Barta and Temple with polynomials for a linear-plus-quadratic potential in a ball

(a) A particle in the unit ball, with ψ = 0 on the boundary, has H = −∇² + V with V = 2r − 20r² (ħ²/2m = 1). E₀ is its lowest energy. Enclose E₀.
(b) As in (a), with V = 12r − 20r².

Bounds are rounded outwards (lower ones down, upper ones up), the second level without V is rounded down, and energy variances are rounded up. Gaps and percentages come from the rounded numbers as printed.

(a) The ground state has no node, so work among radial states. Here ∇²ψ = ψ″ + 2ψ′/r, with weight r².

If ψ > 0 inside, Barta's inequality gives E₀ ≥ inf U, where U = Hψ/ψ.

For ψ = (1 − r)(1 + r) = 1 − r², Hψ = 6 + 2r − 20r² − 2r³ + 20r⁴, and
  (1 − r)(1 + r)(U − 19/6) = 17/6 + 2r − 101r²/6 − 2r³ + 20r⁴ = (r − 2/3)²(19/6 + 74r/3 + 20r²) + 4(r − 16/27)² + 31/1458 ≥ 0
so E₀ ≥ 19/6 > 3.16.

Without V the second level of this sector is 4π² > 39. As
  V + 18 = 18 + 2r − 20r² = (1 − r)(18 + 20r) ≥ 0
H's second level is E₁ ≥ 39 − 18 = 21 = ρ. If E₁ ≥ ρ, then (H − E₀)(H − ρ) ≥ 0, so a state of mean energy η < ρ and variance σ² gives Temple's bounds η − σ²/(ρ − η) ≤ E₀ ≤ η.

For ψ = 1 + r/2 − 5r²/2 + r³, (H − 5)ψ = −1/r + 10 − 25r/2 − 13r²/2 − 20r³ + 52r⁴ − 20r⁵. Averaging over the normalized measure, ⟨rⁿ⟩ = 3/(n + 3). Then
  ‖ψ‖² = ⟨1 + r − 19r²/4 − r³/2 + 29r⁴/4 − 5r⁵ + r⁶⟩ = 1 + 3/4 − 57/20 − 1/4 + 87/28 − 15/8 + 1/3 = 181/840
  (ψ, (H − 5)ψ) = ⟨−1/r + 19/2 − 5r − 155r²/4 + 18r³ + 183r⁴/4 + 99r⁵/2 − 160r⁶ + 102r⁷ − 20r⁸⟩ = −3/2 + 19/2 − 15/4 − 93/4 + 9 + 549/28 + 297/16 − 160/3 + 153/5 − 60/11 = −337/18480
  ‖(H − 5)ψ‖² = ⟨1/r² − 20/r + 125 − 237r + 265r²/4 − 683r³/2 + 6489r⁴/4 − 1440r⁵ + 224r⁶ − 1820r⁷ + 3504r⁸ − 2080r⁹ + 400r¹⁰⟩ = 3 − 30 + 125 − 711/4 + 159/4 − 683/4 + 2781/4 − 540 + 224/3 − 546 + 10512/11 − 520 + 1200/13 = 953/858
so η = 5 + (−337/18480)/(181/840) = 19573/3982 and σ² = (953/858)/(181/840) − (337/3982)² < 5.15. Thus E₀ ≥ 19573/3982 − 5.15/(21 − 19573/3982) > 4.59.

So 4.59 ≤ E₀ ≤ 4.92, a gap of 3.2% of the kinetic energy (10.3). Numerically (uncertified) E₀ ≈ 4.838. On the same scale the lower bounds 3.16 and 4.59 miss it by 16% and 2.4%, and the upper by 0.80%.

(b) For ψ = (1 − r)(1 + r/2) = 1 − r/2 − r²/2, Hψ = 1/r + 3 + 12r − 26r² + 4r³ + 10r⁴, and
  r(1 − r)(2 + r)(U − 35/4) = 2 − 23r/2 + 131r²/4 − 173r³/4 + 8r⁴ + 20r⁵ = (r − 1/2)²[(6561/262)(r − 131/324)² + 775r²/262 + 20r³] + (45/32)(r − 5/6)² ≥ 0
so E₀ ≥ 35/4 = 8.75.

For ψ = (1 − r)(1 + 9r/10 − 2r²/5) = 1 − r/10 − 13r²/10 + 2r³/5, Hψ = 1/(5r) + 39/5 + 36r/5 − 106r²/5 − 68r³/5 + 154r⁴/5 − 8r⁵, and
  r(1 − r)(10 + 9r − 4r²)(U − 75/8) = 2 − 63r/4 + 651r²/8 − 721r³/8 − 347r⁴/2 + 308r⁵ − 80r⁶ = (r − 5/8)²[(r − 1/8)²[r(188 − 80r) + 166] + 637/256 + 115r/8] + 243/16384 + 13r/256 + r²/16 ≥ 0
so E₀ ≥ 75/8 = 9.375.

As
  V + 8 = 8 + 12r − 20r² = (1 − r)(8 + 20r) ≥ 0
H's second level is E₁ ≥ 39 − 8 = 31 = ρ.

For ψ = 1 − 2r² + r³, (H − 10)ψ = 2 − 34r³ + 52r⁴ − 20r⁵. Averaging over the normalized measure, ⟨rⁿ⟩ = 3/(n + 3). Then
  ‖ψ‖² = ⟨1 − 4r² + 2r³ + 4r⁴ − 4r⁵ + r⁶⟩ = 1 − 12/5 + 1 + 12/7 − 3/2 + 1/3 = 31/210
  (ψ, (H − 10)ψ) = ⟨2 − 4r² − 32r³ + 52r⁴ + 48r⁵ − 138r⁶ + 92r⁷ − 20r⁸⟩ = 2 − 12/5 − 16 + 156/7 + 18 − 46 + 138/5 − 60/11 = 12/385
  ‖(H − 10)ψ‖² = ⟨4 − 136r³ + 208r⁴ − 80r⁵ + 1156r⁶ − 3536r⁷ + 4064r⁸ − 2080r⁹ + 400r¹⁰⟩ = 4 − 68 + 624/7 − 30 + 1156/3 − 5304/5 + 12192/11 − 520 + 1200/13 = 5218/15015
so η = 10 + (12/385)/(31/210) = 3482/341 and σ² = (5218/15015)/(31/210) − (72/341)² < 2.31. Thus E₀ ≥ 3482/341 − 2.31/(31 − 3482/341) > 10.100.

So 10.100 ≤ E₀ ≤ 10.212, a gap of 1.1% of the kinetic energy (9.95). Numerically (uncertified) E₀ ≈ 10.1351. On the same scale the lower bounds 8.750, 9.375 and 10.100 miss it by 14%, 7.6% and 0.35%, and the upper by 0.77%.